Local energies for the quantum Fredrickson–Andersen model on a star with three arms

The bonds ⟨ij⟩ are 1–2, 1–3, 1–4. Each site is 0 or 1 (excited, at energy δ), and at least one is excited. A site flips with amplitude −g times its number of excited neighbours. Enclose the lowest eigenvalue E₀ for
  (a) g = 1; δ = 2 on site 1 and 1 elsewhere
  (b) g = 1; δ = 3
  (c) g = 1; δ = 2

Bounds are rounded outwards (lower ones down, upper ones up). Percentages come from the rounded numbers as printed.

(a) No off-diagonal element is positive, so by Perron–Frobenius some ground state is nonnegative and has every symmetry. Up to the site permutations (2 3 4) and (2 3), the amplitudes (with their weights) are ψ₁ on 1000 (1), ψ₂ on 0100 (3), ψ₃ on 1100 (3), ψ₄ on 0110 (3), ψ₅ on 1110 (3), ψ₆ on 0111 (1), ψ₇ on 1111 (1). The weight w counts the configurations that share an amplitude. H is symmetric for the squared norm Σ wψ², and ⟨H⟩ = Σ wψ(Hψ)/Σ wψ². On the amplitudes, H acts as
  (Hψ)₁ = 2ψ₁ − 3ψ₃
  (Hψ)₂ = ψ₂ − ψ₃
  (Hψ)₃ = −ψ₁ − ψ₂ + 3ψ₃ − 2ψ₅
  (Hψ)₄ = 2ψ₄ − 2ψ₅
  (Hψ)₅ = −2ψ₃ − 2ψ₄ + 4ψ₅ − ψ₇
  (Hψ)₆ = 3ψ₆ − 3ψ₇
  (Hψ)₇ = −3ψ₅ − 3ψ₆ + 5ψ₇
The row sums are −1, 0, −1, 0, −1, 0, −1, so E₀ ≥ −1 (Gershgorin).

For any positive ψ, the lowest level is a weighted average of the entry-by-entry ratios Hψ/ψ, as the overlap of ψ with that nonnegative ground state shows. So the least ratio is a lower bound (Barta), while ⟨H⟩ is an upper bound. ψ = (6, 3, 5, 4, 5, 4, 5) gives Hψ = (−3, −2, −4, −2, −3, −3, −2), with ratios of about −0.5, −0.67, −0.8, −0.5, −0.6, −0.75, −0.4. The least gives E₀ ≥ −4/5 = −0.8, and ⟨H⟩ = (−18 − 18 − 60 − 24 − 45 − 12 − 10)/(36 + 27 + 75 + 48 + 75 + 16 + 25) = −187/302 ≤ −0.6192.

ψ = (15, 8, 13, 9, 12, 10, 12) gives Hψ = (−9, −5, −8, −6, −8, −6, −6), with ratios of about −0.6, −0.625, −0.62, −0.67, −0.67, −0.6, −0.5. The least gives E₀ ≥ −2/3 ≥ −0.6667, and ⟨H⟩ = (−135 − 120 − 312 − 162 − 288 − 60 − 72)/(225 + 192 + 507 + 243 + 432 + 100 + 144) = −1149/1843 ≤ −0.6234.

ψ = (89, 48, 78, 56, 73, 58, 70) gives Hψ = (−56, −30, −49, −34, −46, −36, −43), with ratios of about −0.63, −0.625, −0.63, −0.61, −0.63, −0.62, −0.61. The least gives E₀ ≥ −46/73 ≥ −0.6302, and ⟨H⟩ = (−4984 − 4320 − 11466 − 5712 − 10074 − 2088 − 3010)/(7921 + 6912 + 18252 + 9408 + 15987 + 3364 + 4900) ≤ −0.6240.

Hence −0.6302 ≤ E₀ ≤ −0.6240, a gap of 0.38% of the trial energy's depth below the best unsymmetrized configuration (at 1). Numerically (uncertified) E₀ ≈ −0.62411, so the lower bound has 98% of the slack.

(b) Now
  (Hψ)₁ = 3ψ₁ − 3ψ₃
  (Hψ)₂ = 3ψ₂ − ψ₃
  (Hψ)₃ = −ψ₁ − ψ₂ + 6ψ₃ − 2ψ₅
  (Hψ)₄ = 6ψ₄ − 2ψ₅
  (Hψ)₅ = −2ψ₃ − 2ψ₄ + 9ψ₅ − ψ₇
  (Hψ)₆ = 9ψ₆ − 3ψ₇
  (Hψ)₇ = −3ψ₅ − 3ψ₆ + 12ψ₇
The row sums are 0, 2, 2, 4, 4, 6, 6, so E₀ ≥ 0.

ψ = (4, 2, 2, 1, 1, 1, 1) gives Hψ = (6, 4, 4, 4, 2, 6, 6), with ratios 1.5, 2, 2, 4, 2, 6, 6. The least gives E₀ ≥ 3/2 = 1.5, and ⟨H⟩ = (24 + 24 + 24 + 12 + 6 + 6 + 6)/(16 + 12 + 12 + 3 + 3 + 1 + 1) = 17/8 = 2.125.

ψ = (17, 6, 7, 2, 3, 1, 2) gives Hψ = (30, 11, 13, 6, 7, 3, 12), with ratios of about 1.76, 1.83, 1.86, 3, 2.33, 3, 6. The least gives E₀ ≥ 30/17 ≥ 1.7647, and ⟨H⟩ = (510 + 198 + 273 + 36 + 63 + 3 + 24)/(289 + 108 + 147 + 12 + 27 + 1 + 4) = 369/196 ≤ 1.8827.

ψ = (80, 27, 31, 6, 11, 2, 4) gives Hψ = (147, 50, 57, 14, 21, 6, 9), with ratios of about 1.84, 1.85, 1.84, 2.33, 1.91, 3, 2.25. The least gives E₀ ≥ 147/80 = 1.8375, and ⟨H⟩ = (11760 + 4050 + 5301 + 252 + 693 + 12 + 36)/(6400 + 2187 + 2883 + 108 + 363 + 4 + 16) = 2456/1329 ≤ 1.8481.

Hence 1.8375 ≤ E₀ ≤ 1.8481, a gap of 0.92% of the trial energy's depth below the best unsymmetrized configuration (at 3). Numerically E₀ ≈ 1.8471, so the lower bound has 91% of the slack.

(c) Now
  (Hψ)₁ = 2ψ₁ − 3ψ₃
  (Hψ)₂ = 2ψ₂ − ψ₃
  (Hψ)₃ = −ψ₁ − ψ₂ + 4ψ₃ − 2ψ₅
  (Hψ)₄ = 4ψ₄ − 2ψ₅
  (Hψ)₅ = −2ψ₃ − 2ψ₄ + 6ψ₅ − ψ₇
  (Hψ)₆ = 6ψ₆ − 3ψ₇
  (Hψ)₇ = −3ψ₅ − 3ψ₆ + 8ψ₇
The row sums are −1, 1, 0, 2, 1, 3, 2, so E₀ ≥ −1.

ψ = (3, 1, 2, 1, 2, 1, 2) gives Hψ = (0, 0, 0, 0, 4, 0, 7), with ratios 0, 0, 0, 0, 2, 0, 3.5. The least gives E₀ ≥ 0, and ⟨H⟩ = (24 + 14)/(9 + 3 + 12 + 3 + 12 + 1 + 4) = 19/22 ≤ 0.8637.

ψ = (9, 3, 5, 2, 3, 2, 2) gives Hψ = (3, 1, 2, 2, 2, 6, 1), with ratios of about 0.33, 0.33, 0.4, 1, 0.67, 3, 0.5. The least gives E₀ ≥ 1/3 ≥ 0.3333, and ⟨H⟩ = (27 + 9 + 30 + 12 + 18 + 12 + 2)/(81 + 27 + 75 + 12 + 27 + 4 + 4) = 11/23 ≤ 0.4783.

ψ = (78, 26, 41, 12, 21, 6, 11) gives Hψ = (33, 11, 18, 6, 9, 3, 7), with ratios of about 0.42, 0.42, 0.44, 0.5, 0.43, 0.5, 0.64. The least gives E₀ ≥ 11/26 ≥ 0.4230, and ⟨H⟩ = (2574 + 858 + 2214 + 216 + 567 + 18 + 77)/(6084 + 2028 + 5043 + 432 + 1323 + 36 + 121) ≤ 0.4330.

Hence 0.4230 ≤ E₀ ≤ 0.4330, a gap of 0.64% of the trial energy's depth below the best unsymmetrized configuration (at 2). Numerically E₀ ≈ 0.43283, so the lower bound has 98% of the slack.